Zero-point energy of ¹⁰⁷Ag²⁷Al from local energies

The ¹Σ⁺ state of ¹⁰⁷Ag²⁷Al, not rotating, is modelled in cm⁻¹ on the whole line by

H = −1.127 d²/dx² + V, V = 13870y² − 300y³ + 1700y⁴, y = 1 − e⁻ˣ < 1.

Here x = 1.2(r − 2.497) for a bond length r in Å, and the reduced mass 21.544 u gives the kinetic coefficient K = 1.127. V was fitted to CCSD(T)/def2-TZVPP energies from 2.23 to 2.96 Å (rms error 1 cm⁻¹ about its unrounded minimum) and made to keep a single well outside that range; the rounded numbers define H.

Enclose the lowest eigenvalue E₀, and test the spectroscopic formulas for ¹⁰⁷Ag²⁷Al against it. All claims are about this model, not about experiment.

Bounds, including any figure marked "at least", are rounded outwards (lower ones down, upper ones up). Slacks and percentages come from the printed numbers.

Expanding, V = 13870(x² − 1.022x³ + 0.7383x⁴ + …). Perturbation theory then gives levels Y₀₀ + ωₑ(v + ½) − ωₑxₑ(v + ½)², with ωₑ = 2√(1.127·13870) = 250.051915, ωₑxₑ = 0.957354 and Dunham's constant Y₀₀ = 0.054731.

A Morse curve D(y − η)² has levels (2v + 1)√(KD)(1 − η) − K(v + ½)². With D = 13870.7 and η = 4.5×10⁻⁵, V minus that curve is about −2.809×10⁻⁵ + 1.248y − 0.7y² − 300y³ + 1700y⁴, which is at least −0.03 (lowest at y = −0.034). So

E₀ ≥ √(1.127·13870.7)·0.999955 − 1.127/4 − 0.03 ≥ 124.71.

For A = d/dx + W(y), H = K A†A + U with U = V − KW² + K(1 − y)dW/dy, so E₀ ≥ min U. A linear W repeats the Morse comparison. A term wy² in W would cancel the −300y³ at w ≈ −1.20, and keeps U bounded below for |w| < √(1700/1.127) = 38.8. Take

W = −0.5108 + 111y − 1.2y²,
U ≈ 124.8029 − 0.002705y − 14.44y² + 0.2328y³ + 1698y⁴.

U has minima 124.7723 at y = −0.065 and 124.7721 at y = 0.065, so E₀ ≥ 124.772. That removes 47% of the Morse bound's slack. It is still 0.069 under the best upper bound below, 124.8408066. In an uncertified grid solution the discarded K⟨A†A⟩ accounts for 0.00011 cm⁻¹, and the rest is the mean of U above the bound.

From above, take φ = exp(−110.58x − 111.1e⁻ˣ). Integrating by parts, 222.2⟨yⁿ⁺¹⟩ = (1.04 − n)⟨yⁿ⟩ + n⟨yⁿ⁻¹⟩, so ⟨y⟩ = 0.004680, ⟨y²⟩ = 0.0045012926, ⟨y³⟩ = 2.268×10⁻⁵ and ⟨y⁴⟩ = 6.05735×10⁻⁵. The kinetic energy is 1.127·110.58/2, and

E₀ ≤ ⟨H⟩ ≈ 62.311830 + 62.432929 − 0.006804 + 0.102975, at most 124.84093.

The local energy Hφ/φ ≈ 124.905 + 5.008y − 40.8y² − 300y³ + 1700y⁴ has variance σ² = 0.10517. Also V ≥ 13900(y − 0.0001)² − 0.5, which puts E₁ above 372.4. Temple's inequality, E₀ ≥ ⟨H⟩ − σ²/(E₁ − ⟨H⟩), then lowers ⟨H⟩ by 0.10517/(372.4 − 124.84093) ≈ 0.000425, to E₀ ≥ 124.84050.

Now multiply φ by a polynomial F(y). Any positive ψ gives Barta's bound E₀ ≥ min Hψ/ψ, which is the factorization with W = −ψ′/ψ; a linear program chooses F for it. Temple's bound uses the F of lowest energy (Ritz's). Each slack is the distance below 124.8408066, relative to the anharmonic shift |E₀ − ωₑ/2| = 0.185.

degree ≤ | Barta | slack | Temple | slack | Ritz (upper) | time
0 | 124.45 | 211% | 124.84050 | 0.17% | 124.84093 | 200 ms
2 | 124.69 | 82% | 124.84052 | 0.15% | 124.84092 | 400 ms
4 | 124.778 | 34% | 124.8408050 | 0.00086% | 124.8408070 | 500 ms
6 | 124.8394 | 0.76% | 124.8408065 | 5.4×10⁻⁵% | 124.8408066 | 700 ms
8 | 124.840741 | 0.035% | 124.8408065 | 5.4×10⁻⁵% | 124.8408066 | 2.2 s

Barta's certificate for degree ≤ 4 is F = 1 − 0.0091y + 0.043y² + 0.434y³ + 0.15y⁴. Its local energy dips to 124.7788 at y = −0.067 and 124.7798 at y = 0.065, while φ has an rms width of 0.067 in y. Sturm's theorem shows that neither F nor (H − 124.778)(Fφ)/φ has a root with y ≤ 1.

Barta's bound passes Temple's for φ alone at degree 8. For ¹⁰⁷Ag²⁷Al the best enclosure is 124.8408065 ≤ E₀ ≤ 124.8408066 cm⁻¹. Hence ωₑ/2 = 125.026 is too high by at least 0.18, ωₑ/2 − ωₑxₑ/4 = 124.7866 is too low by at least 0.054 and ωₑ/2 − ωₑxₑ/4 + Y₀₀ = 124.841350 is too high by at least 0.00054.

Gaps and ratios use the printed bounds unless stated. Intermediate decimals and uncertified values are each rounded from full precision. The final lower bound is the table's at degree 6, and the worked certificates are lower rungs.